Lehmann's bounds on two ¹Σg⁺ levels of two electrons on four charges 1/2 (line with spacings R, 2R/3 and R, R = 3 bohr)

Two electrons move in the continuum around fixed point charges: X(1), X(2), X(3) and X(4) lie on a line in that order, with spacings R, 2R/3 and R, where R = 3. In atomic units Ĥ = h₁ + h₂ + 1/r₁₂, with h = −∇²/2 − (1/2)/r_X(1) − (1/2)/r_X(2) − (1/2)/r_X(3) − (1/2)/r_X(4). Energies omit the Coulomb energy among the centres, (1/4)/2 + 2·(1/4)/3 + 2·(1/4)/5 + (1/4)/8 ≈ 0.423. The point group is D∞h, of whose rotations about the z axis only multiples of 45° are used to sort the states. In the sector ¹Σg⁺ (totally symmetric), the levels are E₀ ≤ E₁ ≤ …, with each multiplet counted once. Enclose the lowest few together.

Energy bounds are rounded outwards (lower ones and ρ down, upper ones up), and certified gaps are rounded up. The height above E₀ and its percentage come from the printed bounds.

The states of h below −0.09 are counted by the eigenvalues above 1 of its Birman–Schwinger kernel. Expanding that in 1540 Sturmians, with a bound on the rest, shows that eigenvalue number 32 is at most 0.969, so there are only 31: 6×σg + 5×σu + 4×πu + 2×πg + 2×δg + δu + φu. Gaussian orbitals |i⟩ approximate those, and 2×πu + 2×σg + πg + 2×σu + δg more allow for correlation. Bounds on their residuals prove h ≥ Σ eᵢ|i⟩⟨i| − 0.09(1 − P), where P projects on all 43. These are the main ones used below, with their radius about the centre of charge, their mean inverse distance from each kind of centre (which shows where they sit) and their e:

orbital | √⟨r²⟩ | ⟨1/r_X(1)⟩ | ⟨1/r_X(2)⟩ | e
1σg | 2.40 | 0.27 | 0.60 | −0.6243
1σu | 3.90 | 0.37 | 0.35 | −0.4560
2σg | 4.82 | 0.36 | 0.30 | −0.3468
3σg | 6.1 | 0.18 | 0.21 | −0.2361
4σg | 9.8 | 0.14 | 0.15 | −0.1603
5σg | 12 | 0.11 | 0.12 | −0.1289
6σg | 16 | 0.09 | 0.09 | −0.0963

Without repulsion a configuration has its bare energy, the sum of its e. A state with an electron outside P is only known to lie above −0.6243 − 0.09 = −0.7143, a ceiling on every bound from these orbitals. Bazley's projection restores part of the repulsion: by Cauchy–Schwarz, 1/r₁₂ is at least the operator that is (Q r₁₂ Q)⁻¹ on a set Q of configurations and 0 elsewhere, so that replacement lowers every level.

Alone in Q, a configuration is lifted by 1/⟨r₁₂⟩, which is less than its true ⟨1/r₁₂⟩, while the others stay at their bare energies. The lowest few are:

sector | configuration | bare | ⟨r₁₂⟩ | bare + 1/⟨r₁₂⟩ | ⟨1/r₁₂⟩
¹Σg⁺ | (1σg)² | −0.6243 − 0.6243 = −1.2486 | 3.059 | −0.92 | 0.435
¹Σg⁺ | 1σg 2σg | −0.6243 − 0.3468 = −0.9711 | 4.812 | −0.76 | 0.307
¹Σg⁺ | (1σu)² | −0.4560 − 0.4560 = −0.9120 | 4.914 | −0.71 | 0.297
¹Σg⁺ | 1σg 3σg | −0.6243 − 0.2361 = −0.8604 | 6.087 | −0.70 | 0.208
¹Σg⁺ | 1σg 4σg | −0.6243 − 0.1603 = −0.7846 | 9.431 | −0.68 | 0.145
¹Σg⁺ | 1σg 5σg | −0.6243 − 0.1289 = −0.7532 | 11.08 | −0.66 | 0.116
¹Σg⁺ | 1σg 6σg | −0.6243 − 0.0963 = −0.7206 | 15.56 | −0.66 | 0.0890

That projection supplies a ρ ≤ Eₙ. Take the lowest n Ritz functions ψ of K correlated Gaussians, with upper bounds λ and residuals r = (Ĥ − λ)ψ. If their matrix of (Ĥ − x)(Ĥ − ρ) has k negative eigenvalues, then at least k levels lie between x and ρ, so Eₙ₋ₖ > x. That is Lehmann's bound. Even with half its kinetic energy, h is certified to stay above −0.83. So with T the electrons' kinetic energy and any s > 0, Ĥ + c ≥ (T + s)/2 for c = 1.66 + s/2. Dividing the product by Ĥ + c gives a weighted bound, in which (ρ + c)μ takes the place of ‖r‖² when x is near λ, for a certified μ ≥ 2⟨r|(T + s)⁻¹|r⟩. For comparison, "one by one" estimates the gap from applying that to single functions from the top down, each taking as its ρ the better of the result for the level above and Bazley's bound on it.

¹Σg⁺ has 8·9/2 (σg⊗σg) + 7·8/2 (σu⊗σu) + 6·7/2 (πu⊗πu) + 3·4/2 (πg⊗πg) + 3·4/2 (δg⊗δg) + 1·2/2 (δu⊗δu) + 1·2/2 (φu⊗φu) = 99 configurations. With Q made from the lowest orbitals:

orbitals | size of Q | E₀ ≥ | E₁ ≥ | E₂ ≥
1 | 1 | −0.9711 | −0.9218 | −0.9120
2 | 2 | −0.9711 | −0.9214 | −0.8604
3 | 4 | −0.9259 | −0.8604 | −0.7846
5 | 5 | −0.9242 | −0.8604 | −0.7846
7 | 10 | −0.9232 | −0.7846 | −0.7532
13 | 14 | −0.9225 | −0.7846 | −0.7532
18 | 29 | −0.9221 | −0.7429 | −0.7206
31 | 54 | −0.9216 | −0.7422 | ceiling
37 | 75 | −0.9199 | −0.7407 | ceiling
43 | 99 | −0.9174 | −0.7373 | ceiling

Take n = 2, ρ = −0.715, s = 0.5 and c = 1.91. In brackets is each Ritz value's gap to its weighted lower bound, with both rounded outwards:

K | λ₀ | λ₁ | seconds
8 | −0.904 (0.634) | −0.722 (0.278) | 0.6
16 | −0.9106 (0.1379) | −0.7293 (0.2112) | 1.3
32 | −0.9124 (0.0076) | −0.7315 (0.0903) | 2.8
64 | −0.9129 (0.0013) | −0.7321 (0.0172) | 7.4
128 | −0.91301 (0.00014) | −0.7322 (0.0022) | 24
256 | −0.913022 (0.000018) | −0.73227 (0.00031) | 86

At K = 256, the certified gaps compare with the estimates from the matrix's diagonal alone:

level | ‖r‖²/(ρ − λ) | unweighted gap | μ(ρ + c)/(ρ − λ) | weighted gap | one by one
E₀ | 0.00213/0.198022 ≈ 0.011 | 0.011 | 2.72×10⁻⁶·1.195/0.198022 ≈ 1.6×10⁻⁵ | 0.000018 | 1.8×10⁻⁵
E₁ | 0.00219/0.01727 ≈ 0.13 | 0.13 | 4.35×10⁻⁶·1.195/0.01727 ≈ 0.00030 | 0.00031 | 0.00030

level | leading configurations (uncertified) | best enclosure | height above E₀
E₀ | (1σg)² 74%, 1σg 2σg 16% | [−0.913040, −0.913022] | —
E₁ | 1σg 2σg 39%, (1σu)² 17% | [−0.73258, −0.73227] | [0.180442, 0.180770] (±0.091%)